Temple and Schur bounds for Cr₃ as a triangle

All 3 sites are Cr³⁺ (s = 3/2). H = Σ J Sᵢ·Sⱼ over 3 bonds (model values, cm⁻¹):
J = 10 on 2–3
J = 9 on 1–3
J = 8 on 1–2
Bound E(S), the lowest energy of total spin S, and find the ground state's spin.

Bounds are rounded outwards (lower ones down, upper ones up), and the terms of Schur's sum are rounded up. Errors and differences come from the printed numbers.

With S(…) summing spins, H is H₀ = 8 S₁·S₂ + 9 S(1,2)·S₃ plus V = S₂·S₃. If S(1,2) has spin a, H₀ has Kambe's levels ε = −0.5 a(a+1) + 4.5 S(S+1) − 46.875. Also S₂·S₃ ≥ −(3/2)×(3/2 + 1) = −3.75.

By Weyl, a sector's nth level is at least its nth ε − 3.75; ρ is this bound for n = 2. Its first Kambe state has ⟨H⟩ = η ≥ E, where each bond of V adds J × projection factors × the dot product of the groups it joins. V's squared elements w to other states follow from 6j symbols, and only nonzero ones are listed. Temple gives E ≥ η − Σw/(ρ − η) if η < ρ. The Schur complement gives E ≥ L if L < ρ and Σ w/(ε − 3.75 − L) ≤ η − L.

S = 3/2, 4 multiplets: a = 3 at ε = −36, 2 at −33, 1 at −31, 0 at −30.
  η = −36 + 1×(1/2)×(−6) = −39, and ρ = −36.75.
  To a = 2 at −33: w = 63/80 = 0.7875
  Temple: E ≥ −39 − 0.7875/2.25 ≥ −39.350.
  Schur: L = −39.308 works, as 0.7875/2.558 ≤ 0.3079 ≤ 0.308.

S = 1/2, 2 multiplets: a = 2 at ε = −46.5, 1 at −44.5.
  η = −46.5 + 1×(1/2)×(−9/2) = −48.75, and ρ = −48.25.
  To a = 1 at −44.5: w = 3/4 = 0.75
  Temple: E ≥ −48.75 − 0.75/0.5 ≥ −50.250.
  Schur: L = −49.402 works, as 0.75/1.152 ≤ 0.6511 ≤ 0.652.

Diagonalization certifies −39.18119 ≤ E(3/2) ≤ −39.18118. Errors from that upper end, relative to η − E ≈ −39 + 39.18118 = 0.18118, with Schur and Ritz keeping the lowest Kambe states exactly:
  Weyl: ≥ −39.75 (314%)
  Temple: ≥ −39.350 (93%)
  1 state: ≥ −39.308 (70%), ≤ −39 (100%)
  2 states: ≥ −39.1898 (4.8%), ≤ −39.168 (7.3%)
  3 states: ≥ −39.18188 (0.39%), ≤ −39.18029 (0.49%)
Second-order perturbation theory, −39 − 0.7875/3 ≈ −39.263, is too low by 45% of η − E.

For other spins Weyl gives E(5/2) ≥ −17.25 from a = 3, E(7/2) ≥ 14.25 from a = 3, E(9/2) ≥ 54.75 from a = 3. So S = 1/2 is lowest, by between −39.18119 + 48.75 = 9.56881 and −39.18118 + 49.402 = 10.22082 cm⁻¹.